C–H stretches of fluoromethyl azide with 2 quanta

In fluoromethyl azide (SMILES [N-]=[N+]=NCF), with the dihedral F–C–N–N near 70°, take 2 C–H bonds that share their C atom, and no other motion. With Δrᵢ a bond's extension and Morse parameters a = (1.93, 1.97) Å⁻¹, let xᵢ = aᵢΔrᵢ ∈ ℝ, pᵢ = −i∂/∂xᵢ and yᵢ = 1 − exp(−xᵢ). Masses, angles and B3LYP/def2-SVP force constants, rounded, give in cm⁻¹

H = 67.5p₁² + 70.4p₂² − 3.68p₁p₂ + 36300y₁² + 33000y₂² + 560y₁y₂.

With eigenvalues E₀ ≤ E₁ ≤ … counted by multiplicity, enclose the cluster E₃ to E₅, in which the bonds share 2 quanta. All claims are about this model, not about experiment.

Bounds, including derived ones and the highest Ritz value, are rounded outwards (lower ones down, upper ones up), and the fraction paid for each cross term is rounded up. Percentages come from the printed numbers.

Uncoupled, the Morse levels are 3130.655(v + ½) − 67.5(v + ½)² for bond 1 and 3048.409(v + ½) − 70.4(v + ½)² for bond 2. In products of those states the cluster's diagonal energies are 8912.8 for |20⟩; 8960.8 for |11⟩; 8730.9 for |02⟩. Moving one quantum gives elements such as ⟨20|H|11⟩ = −36.6 and ⟨11|H|02⟩ = −36.5; for harmonic bonds 1 and 2 with a single quantum it would be −1.84·22.41 + 280/22.41 = −28.7, where 22.41 is the geometric mean of √(36300/67.5) and √(33000/70.4). The eigenvalues of this block are the usual local-mode estimate, and are not bounds.

To count levels, pay for each cross term out of its two squares (2|ab| ≤ a² + b²). That leaves 0.973 of the pᵢ² terms and 0.991 of the yᵢ² terms, so H is at least a sum of Morse oscillators with levels 3074.174(v + ½) − 65.6775(v + ½)² for bond 1 and 2993.412(v + ½) − 68.4992(v + ½)² for bond 2. It gives E₃ ≥ 8576, which is 148 too low. But it has just 6 states with at most 2 quanta, and the lowest of the others, |03⟩, proves E₆ ≥ 11158.4.

That is 2173 above the highest Ritz value in those 6 products, 8984.92, so Temple's inequality, with that Ritz vector's variance, gives E₅ ≥ 8980.55. For the other levels it would divide by spacings inside the cluster. Lehmann's method needs only the outer gap: if (H − λ)(H − 11158.4) is negative on a j-dimensional space, then E_(6−j) > λ. The table gives the distance between Lehmann's and Ritz's bounds before rounding, for three levels and for the widest in the cluster, which is also given relative to the cluster's spread of 260.

quanta in the basis | functions | E₀ | E₃ | E₅ | widest | widest/spread | time
≤ 2 | 6 | 0.031 | 3.2 | 4.4 | 4.4 | 1.7% | 20 ms
≤ 4 | 15 | 0.00023 | 0.50 | 0.37 | 0.63 | 0.24% | 20 ms
≤ 6 | 28 | 4.0×10⁻⁶ | 0.0084 | 0.0062 | 0.0089 | 0.0034% | 40 ms
≤ 8 | 45 | 2.0×10⁻⁷ | 0.00028 | 0.00020 | 0.00028 | 0.00011% | 30 ms

The best enclosures are 3054.88040 ≤ E₀ ≤ 3054.88041 and the following. The last column is the Ritz state's weight on products with all quanta in one bond, uncertified.

level | enclosure | block's eigenvalue | which is | weight
E₃ | [8723.63917, 8723.63946] | 8724.96 | too high | 0.97
E₄ | [8893.56329, 8893.56354] | 8894.93 | too high | 0.81
E₅ | [8983.26080, 8983.26101] | 8984.57 | too high | 0.22

The same calculation encloses the lower clusters. The lowest 2 levels of a cluster span [103.10, 103.11] with 1 quantum and [169.92, 169.93] with 2. So for these C–H bonds the span provably grows from 1 to 2 quanta.

Gaps and ratios use the printed bounds unless stated. Intermediate decimals and uncertified values are each rounded from full precision.